Bazley's projection for a perturbed oscillator on the half-line

(a) A particle on the half-line x > 0, with ψ(0) = 0, has H = −d²/dx² + V with V = V₀ + P, V₀ = x² and P = 6x²/(x² + 1) (ħ²/2m = 1). E₀ is its lowest energy. Bound E₀ from below using only matrix elements of 1/P.
(b) As in (a), with P = 6x²/(x² + 2).

Bounds are rounded outwards (lower ones down, upper ones up). Gaps and percentages come from the rounded numbers as printed.

(a) Writing ψ = xf(x) makes f a radial function in 3 dimensions, with ∇²f = f″ + 2f′/x and weight x².

With V₀ alone the levels are eₙ = 4n + 3, so E₀ ≥ 3. As P > 0, Cauchy–Schwarz gives P ≥ Σ|φᵢ⟩(M⁻¹)ᵢⱼ⟨φⱼ| over the first few eigenfunctions, with Mᵢⱼ = (φᵢ, φⱼ/P). This leaves all other levels unmoved. Here 1/P = 1/6 + 1/(6x²). In units of ‖φ₀‖², integrals are averages over e^(−x²), with ⟨xⁿ⁺²⟩/⟨xⁿ⟩ = (n + 3)/2.

Start with φ₀ = e^(−x²/2):
  M₀₀ = ⟨1/(6x²) + 1/6⟩ = 1/3 + 1/6 = 1/2
The lowest level moves to 3 + 2 = 5, which is under e₁ = 7 and so bounds E₀.

Add φ₁ = (1 − 2x²/3)e^(−x²/2), of energy 7 and squared norm 2/3:
  M₀₁ = ⟨1/(6x²) + 1/18 − x²/9⟩ = 1/3 + 1/18 − 1/6 = 2/9
  M₁₁ = ⟨1/(6x²) − 1/18 − 4x²/27 + 2x⁴/27⟩ = 1/3 − 1/18 − 2/9 + 5/18 = 1/3
On this span the operator is diag(e) + M⁻¹diag(‖φ‖²) = [[111/19, −24/19], [−36/19, 187/19]]. Its characteristic equation 19E² − 298E + 1047 = 0 has no root below 5.31, which is under e₂ = 11 and so bounds E₀.

Add φ₂ = (1 − 4x²/3 + 4x⁴/15)e^(−x²/2), of energy 11 and squared norm 8/15:
  M₀₂ = ⟨1/(6x²) − 1/18 − 8x²/45 + 2x⁴/45⟩ = 1/3 − 1/18 − 4/15 + 1/6 = 8/45
  M₁₂ = ⟨1/(6x²) − 1/6 − 19x²/135 + 22x⁴/135 − 4x⁶/135⟩ = 1/3 − 1/6 − 19/90 + 11/18 − 7/18 = 8/45
  M₂₂ = ⟨1/(6x²) − 5/18 − 8x²/135 + 4x⁴/15 − 8x⁶/75 + 8x⁸/675⟩ = 1/3 − 5/18 − 4/45 + 1 − 7/5 + 7/10 = 4/15
On this span the operator is diag(e) + M⁻¹diag(‖φ‖²) = [[1041/173, −168/173, −96/173], [−252/173, 1829/173, −240/173], [−180/173, −300/173, 2473/173]]. Its characteristic equation 173E³ − 5343E² + 51271E − 149781 = 0 has no root below 5.57, which is under e₃ = 15 and so bounds E₀.

Upper bound. Take f = (1 + x²)φ with φ = e^(−5x²/4), where the prefactor cancels the denominator of P. Averaging over the normalized φ², ⟨xⁿ⁺²⟩/⟨xⁿ⟩ = (n + 3)/5, so ⟨x²⟩ = 3/5, ⟨x⁴⟩ = 3/5 and ⟨x⁶⟩ = 21/25. Then
  norm = ⟨x⁴ + 2x² + 1⟩ = 3/5 + 6/5 + 1 = 14/5
  kinetic = ⟨25x⁶/4 + 5x⁴/2 + x²/4⟩ = 21/4 + 3/2 + 3/20 = 69/10
  potential = ⟨x⁶ + 8x⁴ + 7x²⟩ = 21/25 + 24/5 + 21/5 = 246/25
and E₀ ≤ (69/10 + 246/25)/(14/5) = 837/140 < 5.98.

So 5.57 ≤ E₀ ≤ 5.98, a gap of 15% of the shift that P causes (2.81). Numerically (uncertified) E₀ ≈ 5.811. On the same scale the lower bounds 3.00, 5.00, 5.31 and 5.57 miss it by 100%, 29%, 18% and 8.6%, and the upper by 6.0%.

(b) With V₀ alone the levels are eₙ = 4n + 3, so E₀ ≥ 3. Here 1/P = 1/6 + 1/(3x²).

Start with φ₀ = e^(−x²/2):
  M₀₀ = ⟨1/(3x²) + 1/6⟩ = 2/3 + 1/6 = 5/6
The lowest level moves to 3 + 6/5 = 21/5, which is under e₁ = 7 and so bounds E₀.

Add φ₁ = (1 − 2x²/3)e^(−x²/2), of energy 7 and squared norm 2/3:
  M₀₁ = ⟨1/(3x²) − 1/18 − x²/9⟩ = 2/3 − 1/18 − 1/6 = 4/9
  M₁₁ = ⟨1/(3x²) − 5/18 − 2x²/27 + 2x⁴/27⟩ = 2/3 − 5/18 − 1/9 + 5/18 = 5/9
On this span the operator is diag(e) + M⁻¹diag(‖φ‖²) = [[219/43, −48/43], [−72/43, 391/43]]. Its characteristic equation 43E² − 610E + 1911 = 0 has no root below 4.67, which is under e₂ = 11 and so bounds E₀.

Add φ₂ = (1 − 4x²/3 + 4x⁴/15)e^(−x²/2), of energy 11 and squared norm 8/15:
  M₀₂ = ⟨1/(3x²) − 5/18 − 2x²/15 + 2x⁴/45⟩ = 2/3 − 5/18 − 1/5 + 1/6 = 16/45
  M₁₂ = ⟨1/(3x²) − 1/2 + 7x²/135 + 2x⁴/15 − 4x⁶/135⟩ = 2/3 − 1/2 + 7/90 + 1/2 − 7/18 = 16/45
  M₂₂ = ⟨1/(3x²) − 13/18 + 44x²/135 + 4x⁴/27 − 64x⁶/675 + 8x⁸/675⟩ = 2/3 − 13/18 + 22/45 + 5/9 − 56/45 + 7/10 = 4/9
On this span the operator is diag(e) + M⁻¹diag(‖φ‖²) = [[2595/499, −432/499, −192/499], [−648/499, 4975/499, −672/499], [−360/499, −840/499, 6779/499]]. Its characteristic equation 499E³ − 14349E² + 126881E − 335751 = 0 has no root below 4.89, which is under e₃ = 15 and so bounds E₀.

Upper bound. Take f = (2 + x²)φ with φ = e^(−x²), where the prefactor cancels the denominator of P. Averaging over the normalized φ², ⟨xⁿ⁺²⟩/⟨xⁿ⟩ = (n + 3)/4, so ⟨x²⟩ = 3/4, ⟨x⁴⟩ = 15/16 and ⟨x⁶⟩ = 105/64. Then
  norm = ⟨x⁴ + 4x² + 4⟩ = 15/16 + 3 + 4 = 127/16
  kinetic = ⟨4x⁶ + 8x⁴ + 4x²⟩ = 105/16 + 15/2 + 3 = 273/16
  potential = ⟨x⁶ + 10x⁴ + 16x²⟩ = 105/64 + 75/8 + 12 = 1473/64
and E₀ ≤ (273/16 + 1473/64)/(127/16) = 2565/508 < 5.050.

So 4.890 ≤ E₀ ≤ 5.050, a gap of 8.0% of the shift that P causes (1.99). Numerically (uncertified) E₀ ≈ 4.9948. On the same scale the lower bounds 3.000, 4.200, 4.670 and 4.890 miss it by 100%, 40%, 16% and 5.3%, and the upper by 2.8%.